Electron capture from hydrogen (n = 4) into B⁴⁺ (n = 14)

An electron in ℝ³ has H = −½Δ − 5/r_A − 1/r_B in atomic units, with A and B fixed R apart. In ξ = (r_A+r_B)/R and η = (r_B−r_A)/R, the level 17vσ of BH⁵⁺ has axial angular momentum m = 0, no node in ξ and 16 nodes in η, and 18wσ has one more in η (the names are those of the united atom). How close do their energies E come for 110 ≤ R ≤ 150?

Bounds are rounded outwards (lower ones down, upper ones up). Percentages and the tables' bounds on the gap come from the printed numbers.

A's n = 14 parabolic state with n₁ = 0, n₂ = 13 has E ≈ −0.06378 − 1/R − 273/(5R²) − 3210/R³, and B's n = 4 state with n₂ = 3 has E ≈ −1/32 − 5/R − 90/R² − 1560/R³. To order 1/R these uncertified curves meet at 4/(51/1568) = 123, and with all their terms at 128. Their combinations have 13 + 3 = 16 or 17 nodes in η.

With E = −2p²/R², 2r_Ar_B(H−E) is the sum of X = −∂(ξ²−1)∂ + p²(ξ²−1) − 6Rξ on ξ > 1 and Y = −∂(1−η²)∂ + p²(1−η²) − 4Rη on |η| < 1. Both levels use X's lowest eigenvalue α, with Y's 17th or 18th β. Those never coincide, so 17vσ and 18wσ can't cross. As α + β grows with p and vanishes at a level, the level is above a trial energy exactly when α + β > 0 there. On Laguerre and Legendre series, X and Y are diagonal plus a sum of squares. Dropping the squares beyond a cut gives exact floors under α and β, and zeroing the coefficients beyond it gives ceilings.
At R = 129 and p = 25.5, 17vσ has α ≤ −739.8 and β ≤ 737.2, so α + β ≤ −2.6, and 18wσ has α ≥ −740 and β ≥ 745, so α + β ≥ 5. In Y, 650.3(1−η²) − 516.0η crests at η = −0.40 with the value 752.7, 15.5 above 17vσ's β ≈ 737.2, so the electron has to tunnel from B to A.

At 129, cuts at N Laguerre and L Legendre terms give:
N | L | 17vσ | 18wσ | apart by at least | time
3 | 27 | [−0.176, −0.074] | [−0.165, −0.068] | overlap | 30 ms
3 | 30 | [−0.128, −0.077] | [−0.108, −0.072] | overlap | 30 ms
3 | 33 | [−0.0974, −0.0776] | [−0.0869, −0.0754] | overlap | 30 ms
3 | 36 | [−0.0799, −0.0782] | [−0.0781, −0.0767] | 0.0001 | 30 ms
4 | 39 | [−0.07866, −0.07853] | [−0.07700, −0.07694] | 0.00153 | 40 ms
4 | 42 | [−0.07857, −0.07855] | [−0.07696, −0.07695] | 0.00159 | 40 ms

From 110 to 150 the two trade places. The last column has each one's probability (uncertified) of being on B's side of the crest in Y's potential.
R | 17vσ | 18wσ | gap ≤ | on B
110 | [−0.0871, −0.0870] | [−0.0815, −0.0814] | 0.0057 | 0.63, 0.31
120 | [−0.0823, −0.0822] | [−0.0795, −0.0794] | 0.0029 | 0.57, 0.38
129 | [−0.078561, −0.078560] | [−0.076955, −0.076954] | 0.00161 | 0.18, 0.75
135 | [−0.0771, −0.0770] | [−0.0748, −0.0747] | 0.0024 | 0.02, 0.91
150 | [−0.0747, −0.0746] | [−0.0697, −0.0696] | 0.0051 | <0.01, 0.97

A table says nothing between its rows, but the product RE falls as R grows, by the virial theorem. So on a stretch [x, y] the gap is at least (y × 18wσ's floor at y − x × 17vσ's ceiling at x)/y. For instance,
on [141.3, 150], (141.3×0.0758 − 150×0.0697)/150 ≥ 0.00170;
on [136.2, 141.3], (136.2×0.0768 − 141.3×0.0725)/141.3 ≥ 0.00152;
on [133, 136.2], (133×0.0774 − 136.2×0.0744)/136.2 ≥ 0.00118;
on [129.2, 130.9], (129.2×0.07849 − 130.9×0.0763)/130.9 ≥ 0.00117;
on [127.6, 129.2], (127.6×0.07902 − 129.2×0.07689)/129.2 ≥ 0.00115;
on [125.8, 127.6], (125.8×0.07969 − 127.6×0.07741)/127.6 ≥ 0.00115;
on [111.7, 119.2], (111.7×0.0862 − 119.2×0.0797)/119.2 ≥ 0.00107;
on [110, 111.7], (110×0.087 − 111.7×0.0812)/111.7 ≥ 0.00447.
11 stretches prove a gap of at least 0.00100, 26 stretches (1.4 s) prove 0.00150, and 56 stretches (2.8 s) prove 0.00158. So the least gap is in [0.00158, 0.00161], which fixes it to 1.9%; its top end is 5.2% of hydrogen's n = 4 binding energy.

The slopes of the two series differ by 4/R² + 70.8/R³ − 4951/R⁴ = 0.000255 at R = 129. With that, Landau–Zener theory (no bound) gives even odds of capture in one passage at the radial speed π(0.00161)²/(2 ln 2 × 0.000255) = 0.023.